Building a superpotential for the Morse potential in four dimensions, one function at a time

In the continuum in four dimensions, H = −∇² + V(r) (ħ = 1, mass ½), with V(r) = 20(2e^(−2r) − 2e^(−r)). Bound the lowest level E with ℓ = 0 and with ℓ = 2 by factorizing H. Errors are relative to the binding energy.

Bounds are rounded outwards (lower ones down, upper ones up). Errors come from the printed numbers, unless stated otherwise.

For ℓ = 0 and any φ(r), let A = d/dr − 3/(2r) + φ. On reduced radial functions H = A†A + L, where L = V + φ′ + 3φ/r − φ², so E ≥ inf L (Barta), as A†A ≥ 0. If the solution of Au = 0 has a finite norm and energy, it gives the upper bound ⟨L⟩. Maximizing inf L is a convex problem. Of 27 candidate terms, each step adds the one that does best and can be rounded and proved in interval arithmetic, with near ties going to the shorter formula. A few of the others, picked by rank, are compared with it, using unrounded and uncertified optima. The tables give each step's bounds, L at a few radii, and the time to round and prove the lower bound. Errors are measured from the middle of the node count's interval.

1. Alone, r e^(−0.04r²) leaves an error of 7.5%. Using r e^(−0.2r) instead would make it 1.2 times as large, and using r/√(4 + r²) instead would make it 1.6 times as large. With φ = 1.25r e^(−0.04r²), L = 5e^(−0.04r²) − 0.1r²e^(−0.04r²) − 1.5625r²e^(−0.08r²) − 40e^(−r) + 40e^(−2r) ≥ −6.08, tightest at r ≈ 0.89 and 3.5.
2. Adding r e^(−0.25r²) removes 35% of the error. That gain would be 88% as large with r/√(25 + r²), 11% with 1/(5 + r) and under 1% with 1/r. With φ = 1.2r e^(−0.04r²) + 0.28r e^(−0.25r²), L = 4.8e^(−0.04r²) − 0.096r²e^(−0.04r²) − 1.44r²e^(−0.08r²) − 40e^(−r) + 1.12e^(−0.25r²) − 0.14r²e^(−0.25r²) + 40e^(−2r) − 0.672r²e^(−0.29r²) − 0.0784r²e^(−0.5r²) ≥ −5.93, tightest at r ≈ 1.1 and 3.0.
3. Adding r/√(0.04 + r²) removes 88% of the error. That gain would be 83% as large with r e^(−r), under 1% with 1/√r and under 1% with a constant. With φ = 1.34r e^(−0.04r²) + 0.7r e^(−0.25r²) − 0.61r/√(0.04 + r²), φ′ = 0.0536(25 − 2r²)e^(−0.04r²) + 0.35(2 − r²)e^(−0.25r²) − 3.05/(1 + 25r²)^(3/2) and L ≥ −5.689, tightest at r ≈ 0.96 and 1.8.
4. Adding r e^(−25r²) removes 39% of the error. That gain would be 85% as large with a constant. With φ = 1.34r e^(−0.04r²) + 0.776r e^(−0.25r²) − 0.685r/√(0.04 + r²) + 0.6r e^(−25r²), φ′ = 0.0536(25 − 2r²)e^(−0.04r²) + 0.388(2 − r²)e^(−0.25r²) − 3.425/(1 + 25r²)^(3/2) + (0.6 − 30r²)e^(−25r²) and L ≥ −5.676, tightest at r ≈ 0.28, 0.85 and 1.7.

A validated node count gives −5.6558 < E < −5.6557.
step | lower | error | upper | error | L(0.3) | L(0.76) | L(1.2) | L(1.7) | L(3) | time
1 | −6.08 | 7.5% | u ∉ L² | – | −2.85 | −5.99 | −5.84 | −5.36 | −5.88 | 20 ms
2 | −5.93 | 4.8% | u ∉ L² | – | −2.02 | −5.58 | −5.92 | −5.79 | −5.92 | 40 ms
3 | −5.689 | 0.59% | u ∉ L² | – | −5.248 | −5.661 | −5.678 | −5.684 | −5.316 | 90 ms
4 | −5.676 | 0.36% | u ∉ L² | – | −5.670 | −5.671 | −5.659 | −5.675 | −5.152 | 0.1 s

Refitting without one term multiplies the final unrounded error by 37 (r e^(−0.04r²)), 20 (r e^(−0.25r²)), 14 (r/√(0.04 + r²)) and 1.6 (r e^(−25r²)). At step 3 the dual optimum (uncertified), the lowest-energy distribution that these terms can't rule out, puts probabilities 0.016, 0.653 and 0.331 at r ≈ 0.101, 0.949 and 1.84. Its ⟨r⟩ ≈ 1.23 and ⟨V⟩ ≈ −8.02 compare with the true 1.23 and −7.99.

For ℓ = 2, L = V + φ′ + 7φ/r − φ².

1. Alone, r/(4 + r²) leaves an error of 28%. Using r e^(−0.5r) instead would make it about the same, and using 1/(5 + r) instead would make it 2.1 times as large. With φ = 7.5r/(4 + r²), L = 60/(4 + r²) − 40e^(−r) − 71.25r²/(4 + r²)² + 40e^(−2r) ≥ −1.65, tightest at r ≈ 1.9. Here u = r^(7/2) (4 + r²)^(−3.75).
2. Adding r e^(−0.04r²) removes 87% of the error. That gain would be 96% as large with r e^(−r). With φ = 3.8r/(4 + r²) + 0.562r e^(−0.04r²), L = 4.496e^(−0.04r²) − 0.04496r²e^(−0.04r²) + 30.4/(4 + r²) − 0.315844r²e^(−0.08r²) − 4.2712r²e^(−0.04r²)/(4 + r²) − 40e^(−r) − 22.04r²/(4 + r²)² + 40e^(−2r) ≥ −1.334, tightest at r ≈ 1.7 and 3.4.
3. Adding r e^(−2r) removes 89% of the error. That gain would be 93% as large with r e^(−r²). With φ = 4.5r/(4 + r²) + 0.475r e^(−0.04r²) − 1.287r e^(−2r), φ′ = 4.5/(4 + r²) − 9r²/(4 + r²)² + 0.019(25 − 2r²)e^(−0.04r²) + 1.287(2r − 1)e^(−2r) and L ≥ −1.2916, tightest at r ≈ 1.1, 1.8 and 2.6.

A validated node count gives −1.28657 < E < −1.28656.
step | lower | error | upper | error | L(0.8) | L(1.5) | L(2) | L(2.8) | L(4) | time
1 | −1.65 | 28% | −1.221 | 5.1% | 0.92 | −1.44 | −1.63 | −1.20 | −0.57 | 10 ms
2 | −1.334 | 3.7% | u ∉ L² | – | −0.413 | −1.322 | −1.318 | −1.311 | −1.296 | 30 ms
3 | −1.2916 | 0.39% | −1.2854 | 0.091% | −1.2695 | −1.2911 | −1.2912 | −1.2912 | −1.2066 | 80 ms

At step 3 the dual optimum (uncertified), the lowest-energy distribution that these terms can't rule out, puts probabilities 0.156, 0.347 and 0.497 at r ≈ 1.17, 1.72 and 2.65. Its ⟨r⟩ ≈ 2.10 and ⟨V⟩ ≈ −4.68 compare with the true 2.12 and −4.68.